Raising a lower bound a few operators at a time: 8 electrons in 6 orbitals of thionyl imide with its N–S–O angle at 120°

Thionyl imide (HNOS, SMILES N=S=O), with its N–S–O angle set to 120°. Bond lengths in Å: N–S 1.52; S–O 1.44; N–H 1.01. We keep 8 electrons in 6 localized RHF/cc-pVDZ orbitals, and freeze the other 24. Filled in the mean field: 1 = σ(N–H), 2 = sp(S), 3 = p(O), 4 = π(N–S). Empty: 5 = π*(N–S–O), 6 = σ*(N–H).

Let a_p and b_p remove an up and a down electron from orbital p, and E_pq = a_p†a_q + b_p†b_q. Then H = Σ h_pq E_pq + ½ Σ (pq|rs) (E_pq E_rs − δ_qr E_ps) is defined by these rounded integrals, with h_pq = h_qp and (pq|rs) = (qp|rs) = (rs|pq). Any others are set to zero. That can drop small repulsion integrals, apart from their mean field, which we add to h. With that and the rounding, this H is only a model of the active space. Energies are in millihartree.
h11 = −3437, h22 = −3134, h33 = −2688, h44 = −3047, h55 = −2722, h66 = −2294, h12 = −8, h16 = −321, h26 = −9, h34 = −53, h35 = 145, h45 = −79
(11|11) = 770, (11|22) = 258, (11|33) = 200, (11|44) = 448, (11|55) = 373, (11|66) = 673, (22|22) = 616, (22|33) = 312, (22|44) = 349, (22|55) = 382, (22|66) = 238, (33|33) = 623, (33|44) = 268, (33|55) = 373, (33|66) = 190, (44|44) = 481, (44|55) = 417, (44|66) = 407, (55|55) = 423, (55|66) = 343, (66|66) = 658
(13|13) = 3, (14|14) = 29, (15|15) = 21, (16|16) = 161, (23|23) = 10, (24|24) = 29, (25|25) = 50, (34|34) = 16, (35|35) = 91, (45|45) = 118, (46|46) = 13, (56|56) = 12
(11|12) = −8, (11|16) = 56, (11|34) = −46, (11|35) = −65, (11|45) = 138, (22|16) = 22, (22|26) = 3, (22|34) = 33, (22|35) = −45, (22|45) = −88, (33|12) = −3, (33|16) = 27, (33|34) = 15, (33|35) = 134, (33|45) = −51, (44|12) = −2, (44|16) = 91, (44|26) = 3, (44|34) = −19, (44|35) = −64, (44|45) = 65, (55|12) = −4, (55|16) = 78, (55|26) = 2, (55|34) = −3, (55|35) = −15, (55|45) = 18, (66|12) = −6, (66|16) = 8, (66|26) = 3, (66|34) = −41, (66|35) = −56, (66|45) = 123
(13|14) = −8, (13|15) = −7, (13|24) = −2, (13|25) = 3, (13|46) = −4, (13|56) = −4, (14|15) = 23, (14|25) = −3, (14|36) = −4, (14|46) = 15, (14|56) = 15, (15|23) = 2, (15|24) = 4, (15|25) = −6, (15|36) = −4, (15|46) = 14, (15|56) = 14, (16|26) = −2, (16|34) = −15, (16|35) = −17, (16|45) = 51, (23|24) = 14, (23|25) = −20, (24|25) = −37, (25|56) = −2, (34|35) = −2, (34|45) = −41, (35|45) = −17, (36|46) = −4, (36|56) = −3, (46|56) = 12

E₀ is the lowest energy of this finite-basis H for 8 electrons with total spin 0. ⟨H⟩ is linear in the moments γ_pq = ⟨E_pq⟩ and Γ(pq|rs) = ⟨E_pq E_rs⟩ − δ_qr γ_ps, the spin-free one- and two-electron reduced density matrices (RDMs). As H is real, we can take the state to be real, with γ_pq = γ_qp and Γ(pq|rs) = Γ(rs|pq) = Γ(qp|sr). Minimizing ⟨H⟩ over all values of the moments that meet a chosen set of necessary conditions is a semidefinite program, and gives a lower bound (the variational 2-RDM method, or bootstrap).

Our operators are the excitations E_pq, the triplet excitations M_pq = √6 b_p†a_q, the singlet pairs S_pq = b_q a_p + b_p a_q, the triplet pairs T_pq = √6 a_q a_p, the hole pairs S† and T†, and c_p = √2 a_p and c†. The square roots only clear fractions. Averaging a state over all directions of its spin leaves γ and Γ unchanged, so we always do so, for trial states too. Then γ and Γ determine the averages of our operators' products. Normal ordering gives
⟨E_pq†E_rs⟩ = δ_pr γ_qs + Γ(qp|rs)
⟨M_pq†M_rs⟩ = 3δ_pr γ_qs − Γ(qp|rs) − 2Γ(qs|rp)
⟨S_pq†S_rs⟩ = Γ(pr|qs) + Γ(ps|qr)
⟨T_pq†T_rs⟩ = Γ(pr|qs) − Γ(ps|qr)
For holes, add 2δ_pq w_rs + 2δ_rs w_pq − δ_ps w_rq − δ_rq w_ps to each Γ(pq|rs), where w = δ − γ.

The N-representability conditions that we impose are:
- Sum rules, two for the number of electrons and one for the total spin: Σ γ_pp = 8, Σ_r Γ(pq|rr) = 7γ_pq and Σ_r Γ(pr|rq) = −2γ_pq.
- Box bounds: 0 ≤ γ_pp ≤ 2, 0 ≤ Γ(pp|qq) ≤ 4, and any other γ is within ±1 and Γ within ±2.
- ⟨A†A⟩ ≥ 0 for each single operator A above.
- The square O†O has ⟨O†O⟩ ≥ 0 for every real combination O of the operators in a chosen basis, so that their moment matrix ⟨A†B⟩ is positive semidefinite. It has a block for each type of operator, and the constant 1 counts as type E. Complete blocks give the P (S, T), Q (S†, T†) and G (E, M) conditions.

This H is small enough to diagonalize, so we do that first. To make a trial state, we take the main kets of the exact lowest state, and optimize and round their amplitudes. This trial state, which we don't normalize, gives an upper bound. In its kets, pq creates the singlet pair a_p†b_q† + a_q†b_p†, and pp creates a_p†b_p†.
ψ = 200|11 22 33 44⟩ − 34|11 22 33 55⟩ − 21|11 22 44 55⟩ − 16|22 33 44 66⟩ − 13|11 22 34 55⟩ − 7|11 33 44 55⟩ − 5|11 22 33 45⟩ − 4|11 22 35 44⟩ + 3|14 22 33 56⟩ − 3|16 22 33 45⟩ + 3|22 33 55 66⟩ − 2|22 33 44 55⟩ + 2|22 44 55 66⟩ − |12 33 44 55⟩ − |13 22 44 56⟩ + |16 22 35 44⟩ + |16 22 44 55⟩ + |22 34 55 66⟩
Its energy is U ≈ −15008.042, and its correlation energy, counted from its first ket, is 52. The orbitals hold 1.98, 2.00, 1.97, 1.93, 0.10 and 0.02 electrons. By the gap we mean U minus the lower bound, and by a gain or loss a rise or fall of the lower bound. We also solve with complete blocks beforehand, and use that bound and E₀ to judge our progress and decide when to stop.

We start from 21 operators, and add 42 by a quick search that, after each solve, takes the candidate with the highest estimated gain per operator. That gives this basis:
Block E: all but E13, E14, E21, E31, E36, E42, E46, E51, E52, E55, E62, E63 and E64
Block M: M11, M12, M16, M23, M32, M34, M35, M44, M45, M54, M55, M61, M66
Block S: S11, S16, S66
Block S†: S11†, S12†, S16†, S22†, S33†, S34†, S35†, S44†, S45†, S55†, S66†
Block T: T15, T16, T56
Block T†: T16†, T23†, T24†, T25†
Block c: c1, c6
Block c†: c1†, c2†, c6†
The bound is then −15018.48.

At each step we look for single operators or small groups that would rule out the current minimizer, and shortlist them, mainly by cheap estimates that use ψ. We try each candidate by solving again, and keep the one that raises the bound most per operator. Those that we show or work through are picked afterwards: the winner, and a sample that favours large gains and violations. Choices are made before rounding, and ties or very near ties are broken arbitrarily. Gains, losses and computed bounds follow from the rounded gaps, so a very small gain or loss shows as zero. Moments, matrix entries, weights and other diagnostics are each rounded from unrounded values, so they can disagree in the last digits, or show as zero when small. Numbers are computed in floating point unless they are called proved. Proved bounds are rounded outwards, and the windows between them come from the printed numbers, as do percentages. By the minimizer we mean the optimal moments, taken near their analytic centre if they aren't unique.

The dual solution is a certificate: it writes ⟨H⟩ as the bound plus nonnegative terms, such as weighted squares. A term's slack is its value in ψ, so the slacks add up to the gap and show where the bound, or ψ, falls short. In a tight certificate, an operator's square can therefore have a large weight only if the operator nearly annihilates ψ. A certificate's split into squares isn't unique, so squares that we quote in different places can come from different splits.

Step 1. The gap is 10.44. We try 29 candidates, and show 12.
(a) The minimizer has Γ(15|36) = 0.28 (0.00 in ψ; coefficient −8 in ⟨H⟩, counting every term with this moment). For A = M16, B = M35, C = M53 and D = M61,
⟨A†A⟩ = 3γ66 − 2Γ(11|66) − Γ(16|61) = 0.06
⟨A†B⟩ = −2Γ(13|56) − Γ(16|53) = −0.069, ⟨B†B⟩ = 3γ55 − 2Γ(33|55) − Γ(35|53) = 0.11
⟨A†C⟩ = −2Γ(15|36) − Γ(16|35) = −0.60, ⟨B†C⟩ = −3Γ(35|35) = 0.66, ⟨C†C⟩ = 3γ33 − 2Γ(33|55) − Γ(35|53) = 5.64
⟨A†D⟩ = −3Γ(16|16) = 0.51, ⟨B†D⟩ = −2Γ(15|36) − Γ(16|35) = −0.60, ⟨C†D⟩ = −2Γ(13|56) − Γ(16|53) = −0.07, ⟨D†D⟩ = 3γ11 − 2Γ(11|66) − Γ(16|61) = 5.92
So O = A − 0.8B + 0.2C − 0.2D has ⟨O†O⟩ = −0.14, against 0.18 in ψ.
Adding M53 gains 2.67.
(b) The minimizer has Γ(15|36) = 0.28 (0.00 in ψ; coefficient −8 in ⟨H⟩), γ33 = 1.96, γ55 = 0.117, Γ(15|51) = −0.115 and Γ(36|63) = −0.02. For O = E15 − 0.1 E63,
⟨O†O⟩ = [γ55 + Γ(15|51)] + 0.01[γ33 + Γ(36|63)] − 0.2Γ(15|36) = 0.002 + 0.019 − 0.056 = −0.035, against 0.020 in ψ.
Adding E63 gains 1.31.
Gains from other candidates: E14 → 0.66; E42 → 0.42; E51 → 0.34; M46, M56 and M65 → 0.88; S35 → 0.20; S45 → 0.99; S13† and S56† → 1.29; T12† → 0.07; T26† → 0.37; T45† → 0.19.
We keep M53, which moves an electron from p(O) to π*(N–S–O) and flips its spin. To see why M35 and M53 go together, note that M35|11 22 44 55⟩ = −M53|11 22 33 44⟩. These kets have amplitudes −21 and 200 in ψ, so they cancel in M35 − 0.1 M53. Its square averages to 0.025 in ψ, against 0.087 for M35 alone. The new certificate has M53 in the square of M35 + 0.82 M44 − 0.77 M45 − 0.76 M16 − 0.17 M53 + …, with weight 14, and its cross terms with M53 supply −7.3 of the coefficient −8 of Γ(15|36) in ⟨H⟩.

Step 2. The gap is 7.77. We try 29 candidates, and show 9.
Terms with most slack, taking at most one from each block: the square of S45† + 0.52 S44† + 0.39 S11† − 0.36 S34† + … with weight 68 has 1.8; the square of M44 − 0.94 M45 + 0.83 M34 + 0.61 M55 + … with weight 33 has 1.0; the square of E16 + 0.43 E11 − 0.36 E22 + 0.35 E66 + … with weight 206 has 0.7.
(a) The minimizer has Γ(12|35) = −0.053 (0.00 in ψ; coefficient 0 in ⟨H⟩), γ11 = 1.980, γ55 = 0.11, Γ(12|21) = −1.972 and Γ(35|53) = −0.07. For O = E21 + 0.7 E35,
⟨O†O⟩ = [γ11 + Γ(12|21)] + 0.49[γ55 + Γ(35|53)] + 1.4Γ(12|35) = 0.008 + 0.020 − 0.074 = −0.046, against 0.018 in ψ.
Adding E21 gains 0.33.
(b) The minimizer has Γ(14|36) = 0.17 (0.00 in ψ; coefficient −8 in ⟨H⟩), γ33 = 1.96, γ66 = 0.02, Γ(11|66) = 0.01, Γ(16|34) = 0.00, Γ(16|61) = 0.00, Γ(33|44) = 3.80 and Γ(34|43) = −1.88. For O = M16 + 0.8 M43,
⟨O†O⟩ = [3γ66 − 2Γ(11|66) − Γ(16|61)] + 0.64[3γ33 − 2Γ(33|44) − Γ(34|43)] − 1.6[2Γ(14|36) + Γ(16|34)] = 0.04 + 0.10 − 0.54 = −0.40, against 0.15 in ψ.
Adding M43 gains 1.02.
(c) The minimizer has Γ(46|56) = −0.09 (0.00 in ψ; coefficient 24 in ⟨H⟩), Γ(44|55) = 0.08, Γ(45|54) = −0.03 and Γ(66|66) = 0.02. For O = S66 + 0.9 S45,
⟨O†O⟩ = 2Γ(66|66) + 0.81[Γ(44|55) + Γ(45|54)] + 3.6Γ(46|56) = 0.04 + 0.04 − 0.32 = −0.24, against 0.057 in ψ.
Adding S45 gains 0.70.
Gains from other candidates: E51 → 0.25; S14† and S25† → 0.03; T45 → 0.11; T12† → 0.05; T14† → 0.10; T26† → 0.32.
We keep M43, which moves an electron from p(O) to π(N–S) and flips its spin.

In tables, O combines the new operators, and perhaps some already in the basis, so that its square has a negative average at the minimizer.

Step 3. The gap is 6.75. We try 29 candidates, and show 10.
Slack in each block or other part of the certificate, leaving out any that rounds to zero: single operators 0.1, E 2.7, M 1.4, S† 2.5, c† 0.1.
The off-diagonal moments that lower the minimizer's energy most, relative to ψ, are Γ(11|45) = −0.093 (−0.083 in ψ; coefficient 276 in ⟨H⟩), Γ(16|44) = −0.016 (−0.001 in ψ; coefficient 182 in ⟨H⟩), Γ(16|45) = −0.109 (−0.086 in ψ; coefficient 102 in ⟨H⟩) and Γ(33|35) = −0.049 (−0.041 in ψ; coefficient 268 in ⟨H⟩).
The minimizer has Γ(12|54) = −0.019 (0.000 in ψ; coefficient 0 in ⟨H⟩) and Γ(14|52) = 0.017 (0.000 in ψ; coefficient −6 in ⟨H⟩). For A = T24† and B = T15†,
⟨A†A⟩ = 6 − 3γ22 − 3γ44 + Γ(22|44) − Γ(24|42) = 0.002
⟨A†B⟩ = Γ(12|54) − Γ(14|52) = −0.036, ⟨B†B⟩ = 6 − 3γ11 − 3γ55 + Γ(11|55) − Γ(15|51) = 0.05
So O = A + 0.5B has ⟨O†O⟩ = −0.022, against 0.010 in ψ.
Adding T15† gains 0.16.
Other candidates:
add | O | ⟨O†O⟩ | in ψ | gain
E46 | E15 + E46 | −0.15 | 0.001 | 0.84
E64 | E56 + 0.6 E41 + 0.04 E64 | −0.0034 | 0.016 | 0.23
M15, M24 | M15 + M24 | −0.20 | 0.016 | 0.28
M21 | M21 − 0.8 M35 + 0.1 M53 | −0.061 | 0.024 | 0.58
S45 | S45 + S66 | −0.25 | 0.064 | 0.74
S55 | S66 + 0.5 S55 + 0.1 S11 | −0.057 | 0.048 | 0.15
T45 | T16 − 0.7 T45 | −0.14 | 0.051 | 0.11
T12† | T16† − 0.9 T12† | −0.018 | 0.0021 | 0.07
T45† | T16† − T45† | −0.29 | 0.005 | 0.15
We keep E46, which moves an electron from σ*(N–H) to π(N–S). Since E46 takes an electron from the nearly empty σ*(N–H), it nearly annihilates ψ, and its square averages to only 0.0005 there. The new certificate has E46 in the square of E46 − 0.16 E56 + 0.12 E65 − 0.06 E41 + …, with weight 66, and its cross terms with E46 supply 15 of the coefficient 24 of Γ(46|56) in ⟨H⟩.

Step 4. The gap is 5.91. We try 30 candidates, and show 9.
The minimizer has Γ(14|52) = 0.019 (0.000 in ψ; coefficient −6 in ⟨H⟩) and Γ(12|54) = −0.018 (0.000 in ψ; coefficient 0 in ⟨H⟩). For A = T24† and B = T15†,
⟨A†A⟩ = 6 − 3γ22 − 3γ44 + Γ(22|44) − Γ(24|42) = 0.002
⟨A†B⟩ = Γ(12|54) − Γ(14|52) = −0.037, ⟨B†B⟩ = 6 − 3γ11 − 3γ55 + Γ(11|55) − Γ(15|51) = 0.05
So O = A + 0.5B has ⟨O†O⟩ = −0.023, against 0.010 in ψ.
Adding T15† gains 0.24.
Other candidates:
add | O | ⟨O†O⟩ | in ψ | gain
E14 | E25 − 0.9 E14 − 0.4 E65 | −0.043 | 0.015 | 0.45
E21 | E21 + 0.8 E35 | −0.063 | 0.022 | 0.44
E64 | E46 + 0.1 E65 + 0.04 E64 | −0.0033 | 0.0042 | 0.22
M15 | M15 − M23 | −0.21 | 0.016 | 0.03
M21 | M21 − M35 + 0.1 M53 − 0.1 M54 | −0.084 | 0.015 | 0.51
S44, S55 | S66 + 0.5 S55 + 0.1 S11 + 0.1 S44 | −0.037 | 0.022 | 0.31
T13† | T13† + T25† | −0.11 | 0.001 | 0.07
T26† | T16† + 0.9 T26† | −0.036 | 0.0056 | 0.26
We keep M21, which moves an electron from σ(N–H) to sp(S) and flips its spin. Since M21 puts an electron into the nearly full sp(S), it nearly annihilates ψ, and its square averages to only 0.0069 there. The new certificate has M21 in the square of M11 + 0.69 M66 + 0.39 M55 + 0.33 M21 + …, with weight 29, and its cross terms with M21 supply −7.5 of the coefficient −8 of Γ(12|55) in ⟨H⟩.
A wider check afterwards shows that we missed M22, which would have gained 0.56.

Step 5. The gap is 5.40. We try 30 candidates, and show 11.
Terms with most slack: the square of S44† + 0.95 S11† + 0.6 S45† − 0.59 S34† + … with weight 29 has 1.0; the square of E56 + 0.66 E41 + 0.28 E24 − 0.21 E25 + … with weight 57 has 0.9; the square of M11 − 0.43 M44 + 0.22 M66 − 0.2 M12 + … with weight 56 has 0.8.
The minimizer has Γ(36|46) = 0.057 (0.00 in ψ; coefficient −8 in ⟨H⟩), Γ(11|11) = 1.98, Γ(13|14) = −0.01, Γ(16|16) = −0.168, Γ(33|44) = 3.80, Γ(34|43) = −1.88 and Γ(66|66) = 0.0146. For O = S66 + 0.1 S11 − 0.06 S34,
⟨O†O⟩ = 2Γ(66|66) + 0.02Γ(11|11) + 0.0036[Γ(33|44) + Γ(34|43)] + 0.4Γ(16|16) − 0.24Γ(36|46) − 0.024Γ(13|14) = 0.0292 + 0.0396 + 0.0069 − 0.0672 − 0.0137 + 0.0002 = −0.0050, against 0.0086 in ψ.
Adding S34 gains 0.06.
Other candidates:
add | O | ⟨O†O⟩ | in ψ | gain
E14 | E25 − 0.9 E14 − 0.5 E65 | −0.013 | 0.020 | 0.30
E31 | E24 + 0.8 E15 + 0.6 E31 + 0.4 E41 | −0.0049 | 0.0070 | 0.06
E51 | E15 + 0.05 E51 | −0.0033 | 0.0038 | 0.27
E52 | E15 − 0.8 E25 − 0.06 E52 | −0.0046 | 0.0026 | 0.24
M22 | M22 − 0.8 M21 | −0.0095 | 0.0030 | 0.64
M26 | M26 + 0.7 M55 | −0.023 | 0.0070 | 0.03
M33 | M33 + 0.7 M21 + 0.4 M43 − 0.04 M53 | −0.0091 | 0.0042 | 0.64
S35 | S66 − 0.2 S35 + 0.08 S11 | −0.0032 | 0.0030 | 0.00
S14†, S56† | S14† + 0.1 S56† | −0.011 | 0.0059 | 0.51
T13† | T24† + 0.9 T13† | −0.026 | 0.0008 | 0.00
We keep M22, which flips the spin in sp(S).

Step 6. The gap is 4.76. We try 30 candidates.
Off the diagonal, the energy is lowered most by Γ(16|44) = −0.013 (−0.001 in ψ; coefficient 182 in ⟨H⟩), Γ(11|34) = 0.089 (0.066 in ψ; coefficient −92 in ⟨H⟩), Γ(33|35) = −0.047 (−0.041 in ψ; coefficient 268 in ⟨H⟩) and γ35 = −0.042 (−0.037 in ψ; coefficient 290 in ⟨H⟩).
As a check, we then solve for each operator not yet in block E, with these gains: E13 → 0.04; E14 → 0.26; E21 → 0.10; E31 → 0.12; E36 → 0.07; E42 → 0.11; E51 → 0.25; E52 → 0.13; E55 → 0.00; E62 → 0.03; E63 → 0.07; E64 → 0.28.
And for each not yet in block S: S12 → 0.00; S13 → 0.00; S14 → 0.00; S15 → 0.00; S22 → 0.00; S23 → 0.00; S24 → 0.00; S25 → 0.00; S26 → 0.00; S33 → 0.00; S34 → 0.04; S35 → 0.02; S36 → 0.00; S44 → 0.11; S45 → 0.10; S46 → 0.00; S55 → 0.01; S56 → 0.00.
And for each not yet in block T†: T12† → 0.01; T13† → 0.01; T14† → 0.03; T15† → 0.05; T26† → 0.05; T34† → 0.00; T35† → 0.00; T36† → 0.00; T45† → 0.04; T46† → 0.01; T56† → 0.00.
The best of these is also the best of our candidates. We keep E64, which moves an electron from π(N–S) to σ*(N–H).

Step 7. The gap is 4.48. We try 31 candidates, and show 10.
The minimizer has Γ(11|34) = 0.085 (0.066 in ψ; coefficient −92 in ⟨H⟩) and Γ(11|44) = 3.819 (3.839 in ψ). For A = S13† and B = S14†,
⟨A†A⟩ = 2 − γ11 − γ33 + Γ(11|33) + Γ(13|31) = 0.001
⟨A†B⟩ = −γ34 + Γ(11|34) + Γ(13|41) = 0.0048, ⟨B†B⟩ = 2 − γ11 − γ44 + Γ(11|44) + Γ(14|41) = 0.001
So O = A − B has ⟨O†O⟩ = −0.0076, against 0.0080 in ψ.
Adding S13† and S14† gains 0.02, though neither helps alone.
Other candidates:
add | O | ⟨O†O⟩ | in ψ | gain
E21 | E21 − 0.9 E45 − 0.5 E35 − 0.12 E54 − 0.04 E44 | −0.0055 | 0.0049 | 0.08
E36 | E36 + 0.6 E32 | −0.026 | 0.011 | 0.18
E42 | E46 − 0.5 E42 − 0.4 E32 | −0.012 | 0.0084 | 0.09
E51 | E15 + 0.04 E51 | −0.0022 | 0.0025 | 0.20
M26 | M26 + 0.7 M44 | −0.037 | 0.017 | 0.02
M26, M33 | M26 − 0.8 M33 | −0.069 | 0.017 | 0.02
S34, S44, S55 | S66 + 0.6 S55 + 0.1 S11 − 0.1 S34 + 0.1 S44 | −0.052 | 0.019 | 0.48
S35 | S66 − 0.4 S35 + 0.1 S11 | −0.019 | 0.013 | 0.06
T45† | T16† + 0.7 T45† | −0.0067 | 0.0016 | 0.07
We keep E51, which moves an electron from σ(N–H) to π*(N–S–O). The new certificate has E51 in the square of E15 + 0.57 E46 − 0.35 E25 + 0.06 E51 + …, with weight 33, and its cross terms with E51 supply 3.7 of the coefficient 21 of Γ(15|15) in ⟨H⟩.

Step 8. The gap is 4.28. We try 30 candidates, and show 8.
Slack by part: single operators 0.04, E 2.11, M 1.08, S† 1.01, T† 0.04.
The minimizer has Γ(24|46) = 0.013 (0.000 in ψ; coefficient 0 in ⟨H⟩) and Γ(22|66) = 0.039 (0.031 in ψ). For A = M26, B = M44 and C = M43,
⟨A†A⟩ = 3γ66 − 2Γ(22|66) − Γ(26|62) = 0.003
⟨A†B⟩ = −2Γ(24|46) − Γ(26|44) = −0.028, ⟨B†B⟩ = 3γ44 − 3Γ(44|44) = 0.036
⟨A†C⟩ = −2Γ(24|36) − Γ(26|34) = 0.004, ⟨B†C⟩ = 3γ34 − 3Γ(34|44) = 0.073, ⟨C†C⟩ = 3γ33 − 2Γ(33|44) − Γ(34|43) = 0.19
So O = A + 0.9B − 0.3C has ⟨O†O⟩ = −0.043, against 0.010 in ψ.
Adding M26 gains 0.02. The new minimizer satisfies this square mainly by moving Γ(24|46) from 0.013 to −0.002.
Other candidates:
add | O | ⟨O†O⟩ | in ψ | gain
E14 | E14 − 0.6 E24 + 0.4 E65 − 0.3 E41 | −0.0039 | 0.019 | 0.13
E36 | E36 + 0.5 E32 | −0.015 | 0.0078 | 0.14
E52 | E25 − 0.1 E41 − 0.1 E65 + 0.04 E52 | −0.0013 | 0.0017 | 0.16
S34, S44, S55 | S66 + 0.6 S55 + 0.1 S11 − 0.1 S34 + 0.1 S44 | −0.050 | 0.019 | 0.49
S24†, S25† | S25† − 0.8 S24† | −0.0031 | 0 | 0.10
T13†, T14† | T13† − T14† − T23† | −0.034 | 0.0059 | 0.03
T26† | T16† + 0.6 T26† | −0.0061 | 0.0031 | 0.04
We keep S34, S44 and S55.

Step 9. The gap is 3.79. We try 30 candidates, and show 6.
add | O | ⟨O†O⟩ | in ψ | gain
E14 | E56 − 0.8 E14 + 0.6 E41 − 0.3 E65 | −0.0060 | 0.019 | 0.19
E52 | E15 − 0.8 E25 + 0.05 E51 − 0.05 E52 | −0.0029 | 0.0038 | 0.17
M26 | M26 + 0.6 M55 + 0.5 M44 | −0.034 | 0.0088 | 0.02
S33 | S66 + 0.7 S55 + 0.14 S44 + 0.1 S11 − 0.1 S34 + 0.08 S33 | −0.0090 | 0.0075 | 0.08
S13†, S14† | S14† − 0.9 S13† | −0.0080 | 0.0076 | 0.02
T45† | T16† + 0.9 T45† | −0.0085 | 0.0016 | 0.08
We keep E14, which moves an electron from π(N–S) to σ(N–H).

Step 10. The gap is 3.60. We try 29 candidates, and show 8.
Terms with most slack: the square of E56 + 0.55 E41 − 0.34 E14 − 0.3 E46 + … with weight 73 has 0.9; the square of S45† + 0.79 S16† − 0.33 S35† + 0.28 S44† + … with weight 48 has 0.34; the square of M11 + 0.67 M66 − 0.59 M44 + 0.45 M45 + … with weight 22 has 0.34.
(a) The minimizer has Γ(36|56) = 0.025 (0.000 in ψ; coefficient −6 in ⟨H⟩), Γ(11|11) = 1.98, Γ(13|15) = 0.00, Γ(16|16) = −0.173, Γ(33|55) = 0.15, Γ(35|53) = −0.07 and Γ(66|66) = 0.017. For O = S66 − 0.5 S35 + 0.1 S11,
⟨O†O⟩ = 2Γ(66|66) + 0.25[Γ(33|55) + Γ(35|53)] + 0.02Γ(11|11) − 2Γ(36|56) + 0.4Γ(16|16) − 0.2Γ(13|15) = 0.034 + 0.020 + 0.040 − 0.050 − 0.069 + 0.000 = −0.025, against 0.020 in ψ.
Adding S35 gains 0.07.
(b) The minimizer has γ55 = 0.108 (0.099 in ψ) and γ66 = 0.019 (0.016 in ψ). For A = T16† and B = T45†,
⟨A†A⟩ = 6 − 3γ11 − 3γ66 + Γ(11|66) − Γ(16|61) = 0
⟨A†B⟩ = Γ(14|65) − Γ(15|64) = −0.0055, ⟨B†B⟩ = 6 − 3γ44 − 3γ55 + Γ(44|55) − Γ(45|54) = 0
So O = A + B has ⟨O†O⟩ = −0.011, against 0.0017 in ψ.
Adding T45† gains 0.37.
(c) The minimizer has Γ(25|52) = −0.104 (−0.097 in ψ; coefficient 50 in ⟨H⟩) and Γ(25|64) = −0.0022 (0.0000 in ψ; coefficient 0 in ⟨H⟩). For A = E25, B = E46 and C = E52,
⟨A†A⟩ = γ55 + Γ(25|52) = 0.0038
⟨A†B⟩ = Γ(25|64) = −0.0022, ⟨B†B⟩ = γ66 + Γ(46|64) = 0.0016
⟨A†C⟩ = Γ(25|25) = −0.073, ⟨B†C⟩ = Γ(25|46) = −0.002, ⟨C†C⟩ = γ22 + Γ(25|52) = 1.89
So O = A + 0.9B + 0.04C has ⟨O†O⟩ = −0.0018, against 0.00050 in ψ.
Adding E52 gains 0.18.
Gains from other candidates: E63 → 0.00; M26 → 0.02; S35 and S45 → 0.20; S45 → 0.12; S14† and S56† → 0.16.
We keep T45†, which puts a triplet pair into π(N–S) and π*(N–S–O).

Step 11. The gap is 3.23. We try 30 candidates, and show 11.
(a) The minimizer has γ55 = 0.108 (0.099 in ψ) and Γ(14|25) = 0.010 (0.000 in ψ; coefficient −6 in ⟨H⟩). For A = T12† and B = T45†,
⟨A†A⟩ = 6 − 3γ11 − 3γ22 + Γ(11|22) − Γ(12|21) = 0.001
⟨A†B⟩ = Γ(14|25) − Γ(15|24) = 0.019, ⟨B†B⟩ = 6 − 3γ44 − 3γ55 + Γ(44|55) − Γ(45|54) = 0.000
So O = A − B has ⟨O†O⟩ = −0.037, against 0.0013 in ψ.
Adding T12† gains 0.08.
(b) The minimizer has Γ(11|44) = 3.823 (3.839 in ψ). For A = S14† and B = S56†,
⟨A†A⟩ = 2 − γ11 − γ44 + Γ(11|44) + Γ(14|41) = 0
⟨A†B⟩ = Γ(15|46) + Γ(16|45) = −0.106, ⟨B†B⟩ = 2 − γ55 − γ66 + Γ(55|66) + Γ(56|65) = 1.88
So O = A + 0.06B has ⟨O†O⟩ = −0.0060, against 0.00075 in ψ.
Adding S14† and S56† gains 0.11, though neither helps alone.
(c) The minimizer has Γ(14|56) = −0.032 (−0.023 in ψ; coefficient 30 in ⟨H⟩) and Γ(24|56) = 0.012 (0.000 in ψ; coefficient 0 in ⟨H⟩). For A = E56, B = E41, C = E32 and D = E42,
⟨A†A⟩ = γ66 + Γ(56|65) = 0.0162
⟨A†B⟩ = Γ(14|56) = −0.0317, ⟨B†B⟩ = γ11 + Γ(14|41) = 0.0689
⟨A†C⟩ = Γ(23|56) = −0.0043, ⟨B†C⟩ = Γ(14|32) = 0.0040, ⟨C†C⟩ = γ22 + Γ(23|32) = 0.033
⟨A†D⟩ = Γ(24|56) = 0.0120, ⟨B†D⟩ = γ12 + Γ(14|42) = 0.0018, ⟨C†D⟩ = Γ(23|42) = −0.0373, ⟨D†D⟩ = γ22 + Γ(24|42) = 0.071
So O = A + 0.5B − 0.3C − 0.3D has ⟨O†O⟩ = −0.0020, against 0.013 in ψ.
Adding E42 gains 0.24.
Gains from other candidates: E31 → 0.04; E52 → 0.16; M26 → 0.03; S33 → 0.12; S35 → 0.09; S13†, S14† and S56† → 0.18; S14†, S25† and S56† → 0.20; T36† → 0.01.
We keep E42, which moves an electron from sp(S) to π(N–S). The new certificate has E42 in the square of E24 − 0.81 E25 + 0.48 E23 − 0.39 E42 + 0.12 E41 + …, with weight 95, and its cross terms with E42 supply −9.1 of the coefficient −16 of γ12 in ⟨H⟩.

Step 12. The gap is 2.986. We try 29 candidates, and show 7.
Slack by part: single operators 0.05, E 1.78, M 0.60, S 0.12, S† 0.30, T† 0.14.
Off the diagonal, the energy is lowered most by Γ(16|16) = −0.174 (−0.159 in ψ; coefficient 161 in ⟨H⟩), Γ(11|34) = 0.086 (0.066 in ψ; coefficient −92 in ⟨H⟩), Γ(33|35) = −0.047 (−0.041 in ψ; coefficient 268 in ⟨H⟩) and Γ(16|44) = −0.009 (−0.001 in ψ; coefficient 182 in ⟨H⟩).
add | O | ⟨O†O⟩ | in ψ | gain
E36 | E36 − 0.7 E46 − 0.3 E65 | −0.016 | 0.010 | 0.103
E52 | E25 − 0.7 E46 − 0.5 E15 + 0.05 E52 − 0.04 E51 | −0.00079 | 0.0025 | 0.070
S33 | S66 + 0.7 S55 + 0.1 S11 − 0.1 S34 + 0.1 S44 + 0.08 S33 | −0.0094 | 0.0064 | 0.116
S35 | S66 − 0.5 S35 + 0.1 S11 | −0.029 | 0.020 | 0.084
S13†, S14†, S56† | S14† − 0.7 S13† + 0.1 S56† | −0.019 | 0.0044 | 0.175
S14†, S56† | S14† + 0.06 S56† | −0.0062 | 0.00075 | 0.113
T13†, T14† | T13† − T14† | −0.031 | 0.0059 | 0.060
We keep S33, which takes a singlet pair from p(O).

Step 13. The gap is 2.870. We try 45 candidates, and show 8.
add | O | ⟨O†O⟩ | in ψ | gain
E52 | E25 − 0.7 E46 − 0.6 E15 + 0.05 E52 − 0.04 E51 | −0.0010 | 0.0024 | 0.076
E21 | E21 − 0.9 E45 − 0.6 E35 − 0.1 E54 − 0.04 E33 | −0.011 | 0.0053 | 0.076
E36 | E36 − 0.8 E46 − 0.2 E65 | −0.015 | 0.0050 | 0.075
M15, M24 | M24 + 0.8 M15 | −0.0018 | 0.013 | 0.002
S35 | S66 − 0.5 S35 + 0.1 S11 | −0.022 | 0.020 | 0.042
S35, S45 | S66 − 0.6 S35 + 0.5 S45 + 0.1 S11 | −0.049 | 0.016 | 0.107
S45 | S66 + 0.3 S45 + 0.1 S11 | −0.0030 | 0.0051 | 0.053
S14†, S25† | S14† − S25† | −0.010 | 0.0043 | 0.029
We keep E52, which moves an electron from sp(S) to π*(N–S–O). Note that E25|11 33 44 55⟩ = E52|11 22 33 44⟩. These kets have amplitudes −7 and 200 in ψ, so they cancel in E25 + 0.035 E52. Its square averages to 0.000068 in ψ, against 0.0024 for E25 alone.

Steps 14 to 17, showing only what we keep:
step | gap | add | O | ⟨O†O⟩ | in ψ | gain
14 | 2.794 | E36 | E36 − 0.8 E46 − 0.2 E65 | −0.016 | 0.0050 | 0.082
15 | 2.712 | E21 | E21 − 0.9 E45 − 0.6 E35 − 0.1 E54 − 0.04 E33 | −0.0072 | 0.0053 | 0.063
16 | 2.649 | E62 | E16 − 0.6 E26 + 0.094 E61 + 0.047 E54 − 0.016 E53 − 0.01 E62 | −0.000065 | 0.00091 | 0.054
17 | 2.595 | S45 | S66 + 0.3 S45 + 0.1 S11 | −0.0032 | 0.0051 | 0.046

With 19 operators added, the bound is −15010.591 and the gap is 2.549. We stop here to keep the program small.

Gains from completing one block: E → 0.067; M → 0.163; S → 0.070; S† → 0.250; T → 0.000; T† → 0.130.
Completing every block, which gives all of P, Q and G, would leave a gap of 1.995. Adding the T1 and T2 conditions as well, ⟨O†O + OO†⟩ ≥ 0 for every cubic O, would leave 0.324.

To see which of the first 16 choices still matter, we take each out of the final basis in turn:
operators | gain when added | loss if removed now
M53 | 2.67 | 0.90
M43 | 1.02 | 0.172
E46 | 0.84 | 0.285
M21 | 0.51 | 0.172
M22 | 0.64 | 0.175
E64 | 0.28 | 0.023
E51 | 0.20 | 0.238
S34, S44, S55 | 0.49 | 0.74
E14 | 0.19 | 0.423
T45† | 0.37 | 0.370
E42 | 0.24 | 0.135
S33 | 0.116 | 0.098
E52 | 0.076 | 0.080
E36 | 0.082 | 0.077
E21 | 0.063 | 0.050
E62 | 0.054 | 0.054

The sum-of-squares certificate for the conditions that we chose, rounded to rational numbers and verified in exact arithmetic, proves E₀ ≥ −15010.591. These are some of its main squares:
weight | operator | slack
482 | E16 − 0.17 E66 − 0.13 E11 + 0.58 + … | 0.24
236 | E11 + 0.98 E66 + 0.54 E45 − 1.9 + … | 0.17
190 | S33† + 0.43 S34† + 0.33 S35† + 0.09 S55† + … | 0.03
100 | M16 − 0.16 M11 + 0.13 M45 − 0.1 M44 + … | 0.14
60 | E45 − 0.45 E35 + 0.32 E34 + 0.27 + … | 0.09
20 | M45 − 0.59 M44 − 0.5 M35 + 0.22 M43 + … | 0.07
The sum E11 + E66 counts the electrons in σ(N–H) and σ*(N–H) together, and that number fluctuates much less than its parts: its variance is 0.00042 in ψ, against 0.028 for E66 alone.

With the trial state, we have proved −15010.591 ≤ E₀ ≤ −15008.041, a window of 2.550, or 4.9% of ψ's correlation energy. Our earlier diagonalization gave E₀ ≈ −15008.342, so the lower bound is off by 2.249 and the upper by 0.301.